Barta's bound for the Heisenberg model on a 15-site fragment of the simple cubic lattice

For 15 spins 1/2, H = Σ Sᵢ·Sⱼ over 25 bonds: 1–2, 1–4, 2–3, 2–5, 3–6, 4–5, 4–7, 4–10, 5–6, 5–8, 5–11, 6–9, 6–12, 7–8, 7–13, 8–9, 8–14, 9–15, 10–11, 10–13, 11–12, 11–14, 12–15, 13–14, 14–15. Bound the lowest energy E with total Sᶻ = 1/2, and the step from E to the lowest energy with Sᶻ = 3/2.

Bounds are rounded outwards (lower ones down, upper ones up) unless marked “about”. Errors and the step's range come from the printed bounds.

Rotating the sublattice {2,4,6,8,11,13,15} by π about z (Marshall) makes every exchange element −1/2, so E ≥ min Hψ/ψ for any ψ > 0 on the 6435 configurations with 7 spins down. By Lieb–Mattis the ground state has spin (8 − 7)/2 = 1/2, so E is its energy. If a counts antiparallel bonds, ψ = 1 has Hψ/ψ = 6.25 − a. As a is at most 25 and averages 25×2×7×8/(15×14) = 40/3, −18.75 ≤ E ≤ −7.083.

Take ψ = tᵃ with t = 1.26. Exchanging an antiparallel bond's spins adds −½t^(the change in a) to the diagonal energy. The worst configuration at each a:
a | configurations | down spins of the worst | Hψ/ψ
25 | 1 | {2,4,6,8,11,13,15} | −6.25 − ½(2t⁻³ + 6t⁻⁴ + 10t⁻⁵ + 3t⁻⁶ + 4t⁻⁷) ≥ −10.287
23 | 2 | {1,5,7,9,10,12,14} | −5.25 − ½(t⁻¹ + 2t⁻³ + 6t⁻⁴ + 9t⁻⁵ + 2t⁻⁶ + 3t⁻⁷) ≥ −9.302
22 | 7 | {2,5,7,9,10,12,14} | −4.75 − ½(2t + 6t⁻³ + 4t⁻⁴ + 8t⁻⁵ + 2t⁻⁶) ≥ −9.813
21 | 7 | {2,4,6,8,9,11,13} | −4.25 − ½(t⁴ + t⁻¹ + 2t⁻² + 5t⁻³ + 4t⁻⁴ + 5t⁻⁵ + t⁻⁶ + 2t⁻⁷) ≥ −9.691
20 | 27 | {2,4,8,9,11,12,13} | −3.75 − ½(2t + 2 + t⁻¹ + 2t⁻² + 6t⁻³ + 4t⁻⁴ + 3t⁻⁵) ≥ −9.803
19 | 74 | {3,4,5,8,11,13,15} | −3.25 − ½(t³ + t² + 2 + 3t⁻¹ + 2t⁻² + 4t⁻³ + 4t⁻⁴ + 2t⁻⁵) ≥ −9.973
18 | 135 | {2,4,5,6,8,13,15} | −2.75 − ½(t⁷ + 4t⁻¹ + 5t⁻² + 6t⁻³ + 2t⁻⁴) ≥ −10.330
17 | 273 | {2,5,6,8,10,13,15} | −2.25 − ½(2t³ + 3t + 1 + 4t⁻¹ + 3t⁻² + 3t⁻³ + t⁻⁴) ≥ −10.121
16 | 529 | {2,4,5,6,13,14,15} | −1.75 − ½(2t³ + 2t² + 4 + 6t⁻¹ + 2t⁻²) ≥ −10.349
15 | 826 | {2,4,5,6,7,13,15} | −1.25 − ½(t⁵ + 2t³ + 2t + 2 + 5t⁻¹ + 3t⁻²) ≥ −10.028
14 | 1081 | {1,3,8,9,10,11,14} | −0.75 − ½(4t³ + 4t + 4 + 2t⁻¹) ≥ −10.065
13 | 1121 | {2,5,6,8,11,13,14} | −0.25 − ½(t⁷ + t⁵ + 5t + 2 + 3t⁻¹ + t⁻²) ≥ −10.015
12 | 973 | {2,5,8,9,10,11,14} | 0.25 − ½(2t⁵ + 2t³ + 6t + 2) ≥ −9.707
11 | 734 | {2,4,5,7,8,11,14} | 0.75 − ½(t⁷ + t⁵ + 2t³ + t² + 4t + 1 + t⁻¹) ≥ −9.570
10 | 411 | {2,4…9} | 1.25 − ½(t⁷ + t⁶ + 2t⁴ + 2t³ + 2 + 2t⁻¹) ≥ −9.587
9 | 142 | {1,4…9} | 1.75 − ½(t⁶ + 2t⁵ + 2t⁴ + t³ + 2t² + t) ≥ −9.165
8 | 70 | {1,7,8,9,13,14,15} | 2.25 − ½(t⁷ + t⁶ + t⁵ + 2t⁴ + t³ + t + 1) ≥ −8.511
7 | 20 | {7,8,9,10,13,14,15} | 2.75 − ½(t⁷ + t⁵ + 2t⁴ + t³ + 2t) ≥ −6.140
6 | 2 | {1,2,3,4,7,10,13} | 3.25 − ½(4t⁵ + 2t⁴) ≥ −5.623
So E ≥ −10.349. Raising t worsens the row a = 16, and lowering it a = 25. Numerically, those values of a hold 11% and 14% of the true state's weight.

For comparison, H is the sum of the stars of 3 and 4 bonds around {2,4,6,8,11,13,15}, with the minima −(3 + 2)/4 and −(4 + 2)/4, so E ≥ −3×1.25 − 4×1.5 = −9.75.

The eigenvector certifies −9.09623 ≤ E ≤ −9.09622. Barta's and Rayleigh's bounds, each optimized, with parameters counted after symmetry and errors relative to that upper end:
  tᵃ (1 parameter): −10.335 (14%) and −8.787 (3.4%)
  a factor per bond and site (17 parameters, 0.1 s): −9.781 (7.5%) and −8.907 (2.1%)
  + pairs at distance 2 (33 parameters, 0.1 s): −9.684 (6.5%) and −8.988 (1.2%)
  + all pairs (41 parameters, 0.5 s): −9.567 (5.2%) and −9.012 (0.93%)
Rayleigh's best t is about 1.337, and at its unrounded value Barta's bound is about −12.8.

With 6 spins down, such functions give [−8.809, −8.306]. So by them alone the step lies between −8.809 + 9.012 = 0.203 and −8.306 + 9.567 = 1.261. That sector's eigenvector certifies [−8.33737, −8.33736], and the two eigenvectors narrow the difference to [0.75885, 0.75887].